H at 4 bohr from a hard wall, in a magnetic field of 0.1, m = −1: a lower bound from the local energy, built term by term

An electron moves at distance r from a nucleus of charge 1 fixed at the origin. A magnetic field of strength 0.1 is parallel to z. In the symmetric gauge, and with spin left out, it adds 0.1²/8 times the squared distance from the axis, and 0.1/2 times the angular momentum about it. A hard wall confines it to z ≥ −4. E is the lowest level with angular momentum −1 about the z axis. In atomic units
  H = −∇²/2 + V, with V = −1/r + (r² − z²)/800 − 1/20.
A large variational calculation gives E ≈ −0.139035 (computed). The task is to prove a lower bound without a basis set.

The configurations are |z| ≤ r with z ≥ −4. The lowest state is unique and has no nodes beyond those that its symmetry forces, so it is χ times a function of r and z, where χ = x − iy. As ∇²χ = 0, ∇²(χf) = χΔf, where Δf = ∇²f + 2∇χ·∇f/χ. Then
  |∇r|² = 1, |∇z|² = 1, ∇r·∇z = z/r, Δr = 4/r, Δz = 0.

The local energy of φ = χ exp(−S) is
  W = Hφ/φ = V + ΔS/2 − |∇S|²/2.
For any state ψ of this form, integration by parts gives ⟨ψ|H − W|ψ⟩ = ∫|∇ψ − ψ∇φ/φ|²/2 ≥ 0, so E ≥ inf W (Barta's inequality). Here S must be finite inside the region. It may have cusps, but no kink across a surface, which would add a delta function to W. W is concave in the coefficients of S, so optimizing them is a convex problem with one constraint for each configuration, and only a few constraints are active. Adding a multiple of f to S changes W at the rate Δf/2 − ∇S·∇f. It can raise the best bound by at most its coefficient times the sum of these rates, weighted by the active constraints' Lagrange multipliers. Limits are for ε → 0⁺. Where W diverges, the constraint is that its leading coefficient is not negative, and the rates are those of that coefficient. The rates use the printed coefficients. Multipliers and optimized values are only computed. The multipliers add up to 1, apart from those where W diverges, and negligible ones are left out. “Proved” means that W ≥ the bound, with its denominators cleared, was verified rigorously for all configurations by Bernstein subdivision. Proved bounds are rounded down, and the gaps and their percentages come from the bounds and E as printed.

Start with S = αr + βz + γ ln(4 + z), for which
  W = (2α − 1)/r + (r² − z²)/800 − α²/2 − 1/20 − γ/(2(4 + z)²) − (β + γ/(4 + z))²/2 − αz(β + γ/(4 + z))/r.
With γ = 0, β = 0 and α = 0.5, E ≥ −0.175 is proved, which leaves a gap of 0.036 to the computed E.
At the optimum, the active constraints are:
  (1) r = 2.84, z = −2.84 (along −z): multiplier 0.5
  (2) r = 1/ε, z = 1/ε (far away, along +z): W → −α²/2 − αβ − β²/2 − 1/20, multiplier 0.5
  (3) r = ε, z = 0 (at the origin, at 90° to +z): εW → 2α − 1, multiplier 0.074
  (4) r = 4, z = ε − 4 (at the wall, along −z): ε²W → −γ²/2 − γ/2, multiplier 0.061
Constraint (1) lies on r = −z, where
  W = (1 − 2α)/z − 1/20 − γ/(2(4 + z)²) − (α − β − γ/(4 + z))²/2.

Each new term comes from a scan of simple ones, with constants sized from the variational wave function. Every candidate in turn is added, with all the coefficients roughly optimized, and one is picked by how much of the gap it closes, with a penalty for a long Δf. The other candidates shown are sampled afterwards, favouring those that gain, but leaving out any that beat it or nearly tie. Pairs of the candidates shown are tried too, though some may be skipped. A pair is kept only if it looks clearly better than those tried that include the term picked and have no tiny coefficient. The search also tries dropping a term that it added earlier, or changing any constant in it. These tries are reported only when they are adopted.

Round 1. About 60 candidates are tried for a term δf, including these:
  f = z/(50 + r²), Δf = 8r²z/(50 + r²)³ − 14z/(50 + r²)².
  f = z³/r², Δf = 6z/r² − 14z³/r⁴.
  f = ln(5 + r + z), Δf = 4/(r(5 + r + z)) − 2/(5 + r + z)² − 2z/(r(5 + r + z)²).
  f = z³/(10 + r)², Δf = 6z/(10 + r)² − 20z³/(r(10 + r)³) + 6z³/(10 + r)⁴.
  f = ln(1 + r − z), Δf = 4/(r(1 + r − z)) − 2/(1 + r − z)² + 2z/(r(1 + r − z)²).
  f = r(r² − z²)/(1 + r), Δf = 2(8r² − 4z² + 11r³ − 3rz² + 4r⁴)/(r(1 + r)³).
With all the coefficients optimized again:
  f | rates at (1), (2), (3), (4) | weighted sum | best δ | bound
  z/(50 + r²) | 0.012, 0, 0, 0 | 0.006 | 3.2 | −0.170
  z³/r² | 1.9, −0.5, 0, 0 | 0.7 | 0.0045 | −0.174
  ln(5 + r + z) | 0.14, 0, 0.4, 0 | 0.10 | 0.59 | −0.165
  z³/(10 + r)² | 0.046, −0.5, 0, 0 | −0.23 | −0.15 | −0.169
  ln(1 + r − z) | −0.089, 0, 2, 0 | 0.10 | no gain (meaning under about 1% of what is left to gain)
  r(r² − z²)/(1 + r) | 3.0, 4, 0, 0 | 3.5 | 0.010 | −0.152
Keep r(r² − z²)/(1 + r), so that S = αr + βz + γ ln(4 + z) + δr(r² − z²)/(1 + r).
With δ = 0.01, γ = −0.15, β = 0.03 and α = 0.503, E ≥ −0.1526 is proved, which leaves a gap of 0.014.
At the optimum, the active constraints are:
  (1) r = 4.8, z = 1.6 (at 71° to +z): multiplier 0.756
  (2) r = 1.85, z = −1.85 (along −z): multiplier 0.24
  (3) r = 1/ε, z = 1/ε (far away, along +z): W → −α²/2 − αβ − β²/2 + 4δ − 1/20, multiplier 0.004

Round 2. About 55 candidates are tried for a term ηf, including these:
  f = z(r² − z²)/(1 + r)², Δf = 8z/(1 + r)² − 20rz/(1 + r)³ + 20z³/(r(1 + r)³) + 6r²z/(1 + r)⁴ − 6z³/(1 + r)⁴.
  f = 1/(5 + r + z), Δf = −20/(r(5 + r + z)³).
  f = ln(2 + r + z), Δf = 4/(r(2 + r + z)) − 2/(2 + r + z)² − 2z/(r(2 + r + z)²).
  f = z(r² − z²)/(5 + r)², Δf = 8z/(5 + r)² − 20rz/(5 + r)³ + 20z³/(r(5 + r)³) + 6r²z/(5 + r)⁴ − 6z³/(5 + r)⁴.
  f = r²/(10 + r), Δf = 10/(10 + r) − 8r/(10 + r)² + 2r²/(10 + r)³.
With all the coefficients optimized again:
  f | rates at (1), (2), (3) | weighted sum | best η | bound
  z(r² − z²)/(1 + r)² | −0.22, −0.91, 0 | −0.38 | −0.0087 | −0.1506
  1/(5 + r + z) | 0.0044, −0.043, 0 | −0.0070 | −1.8 | −0.1476
  ln(2 + r + z) | −0.059, 0.54, 0 | 0.085 | 0.16 | −0.1473
  z(r² − z²)/(5 + r)² | −0.075, −0.16, 0 | −0.095 | −0.020 | −0.1513
  r²/(10 + r) | −0.0583, 0.215, −0.533 | 0.0054 | no gain
Keep ln(2 + r + z), so that S = αr + βz + γ ln(4 + z) + δr(r² − z²)/(1 + r) + η ln(2 + r + z).
With η = 0.16, δ = 0.012, γ = −0.47, β = 0.051 and α = 0.471, E ≥ −0.1476 is proved, which leaves a gap of 0.0086.
At the optimum, the active constraints are:
  (1) r = 4.8, z = 1 (at 78° to +z): multiplier 0.65
  (2) r = 3.18, z = −2.52 (at 142° to +z): multiplier 0.2
  (3) r = 1.47, z = 1.47 (along +z): multiplier 0.15
Constraint (3) lies on r = z, where
  W = (2α − 1)/z − 1/20 + 4δz/(1 + z) + 2η/(z(2 + 2z)) − 2η/(2 + 2z)² − γ/(2(4 + z)²) − (α + β + 2η/(2 + 2z) + γ/(4 + z))²/2.

Round 3. About 50 candidates are tried for a term ζf, including these:
  f = z/(5 + r²), Δf = 8r²z/(5 + r²)³ − 14z/(5 + r²)².
  f = ln(3 + r − z), Δf = 4/(r(3 + r − z)) − 2/(3 + r − z)² + 2z/(r(3 + r − z)²).
  f = 1/(6 + z), Δf = 2/(6 + z)³.
  f = z³/r².
With all the coefficients optimized again:
  f | rates at (1), (2), (3) | weighted sum | best ζ | bound
  z/(5 + r²) | −0.00048, 0.039, −0.19 | −0.021 | −0.19 | −0.1446
  ln(3 + r − z) | −0.030, −0.11, 0.45 | 0.026 | 0.074 | −0.1459
  1/(6 + z) | 0.0046, −0.028, 0.011 | −0.00096 | −2.8 | −0.1456
  z³/r² | 0.12, 0.82, −3.2 | −0.24 | −0.0017 | −0.1470
Keep z/(5 + r²), so that S = αr + βz + γ ln(4 + z) + δr(r² − z²)/(1 + r) + η ln(2 + r + z) + ζz/(5 + r²).
With ζ = −0.2, η = 0.3, δ = 0.0157, γ = −0.68, β = 0.081 and α = 0.417, E ≥ −0.1448 is proved, which leaves a gap of 0.0058.
At the optimum, the active constraints are:
  (1) r = 5.35, z = 1.59 (at 73° to +z): multiplier 0.509
  (2) r = 2.32, z = 0.28 (at 83° to +z): multiplier 0.4
  (3) r = 3.11, z = −2.86 (at 157° to +z): multiplier 0.09
  (4) r = 0.9, z = 0.9 (along +z): multiplier 0.001

Round 4. About 50 candidates are tried for a term κf, including these:
  f = ln(5 + r), Δf = 4/(r(5 + r)) − 1/(5 + r)².
  f = z(r² − z²)/(10 + r), Δf = 8z/(10 + r) − 10rz/(10 + r)² + 10z³/(r(10 + r)²) + 2r²z/(10 + r)³ − 2z³/(10 + r)³.
  f = (r² − z²)/(1 + r), Δf = 8/(1 + r) − 8r/(1 + r)² + 8z²/(r(1 + r)²) + 2r²/(1 + r)³ − 2z²/(1 + r)³.
  f = 1/(6 + z).
  f = r², Δf = 10. It makes ε²W → −2κ² at r = 1/ε, z = 1/ε, so κ = 0.
  f = z³/(5 + r)², Δf = 6z/(5 + r)² − 20z³/(r(5 + r)³) + 6z³/(5 + r)⁴.
  f = z/(20 + r²), Δf = 8r²z/(20 + r²)³ − 14z/(20 + r²)².
With all the coefficients optimized again:
  f | rates at (1), (2), (3), (4) | weighted sum | best κ | bound
  ln(5 + r) | −0.0254, 0.0349, −0.0406, 0.279 | −0.0023 | −0.49 | −0.1440
  z(r² − z²)/(10 + r) | −0.46, 0.0076, −0.63, 0.33 | −0.29 | −0.0064 | −0.1431
  (r² − z²)/(1 + r) | −0.30, 0.031, 0.82, 2.1 | −0.064 | −0.013 | −0.1440
  1/(6 + z) | 0.0045, 0.0047, −0.058, 0.013 | −0.0010 | −2.3 | −0.1434
  z³/(5 + r)² | 0.034, 0.015, 0.25, 0.0091 | 0.046 | 0.038 | −0.1433
  z/(20 + r²) | −0.0015, −0.0027, 0.030, −0.036 | 0.00082 | 0.43 | −0.1444
Keep z(r² − z²)/(10 + r), so that S = αr + βz + γ ln(4 + z) + δr(r² − z²)/(1 + r) + η ln(2 + r + z) + ζz/(5 + r²) + κz(r² − z²)/(10 + r).
With κ = −0.006, ζ = −0.23, η = 0.27, δ = 0.016, γ = −0.69, β = 0.0933 and α = 0.421, E ≥ −0.1432 is proved, which leaves a gap of 0.0042.

So far, S = 0.421r + 0.0933z − 0.69 ln(4 + z) + 0.016r(r² − z²)/(1 + r) + 0.27 ln(2 + r + z) − 0.23z/(5 + r²) − 0.006z(r² − z²)/(10 + r)
gives E ≥ −0.1432. The gap is 12% of the first one. Optimized, all the terms give −0.1431, and leaving out one that was added earlier would give:
  without r(r² − z²)/(1 + r): −0.161
  without ln(2 + r + z): −0.1513
  without z/(5 + r²): −0.1471

The search went further. Those steps are left out, as each gained little or was not proved, but they did lead to a better bound. The best one proved is E ≥ −0.1428, which leaves a gap of 0.0038, and comes from
  S = 0.4223r + 0.106z − 0.97 ln(4 + z) + 0.0157r(r² − z²)/(1 + r) + 0.27 ln(2 + r + z) − 0.2z/(5 + r²) − 0.004z(r² − z²)/(10 + r) − 1.8/(6 + z).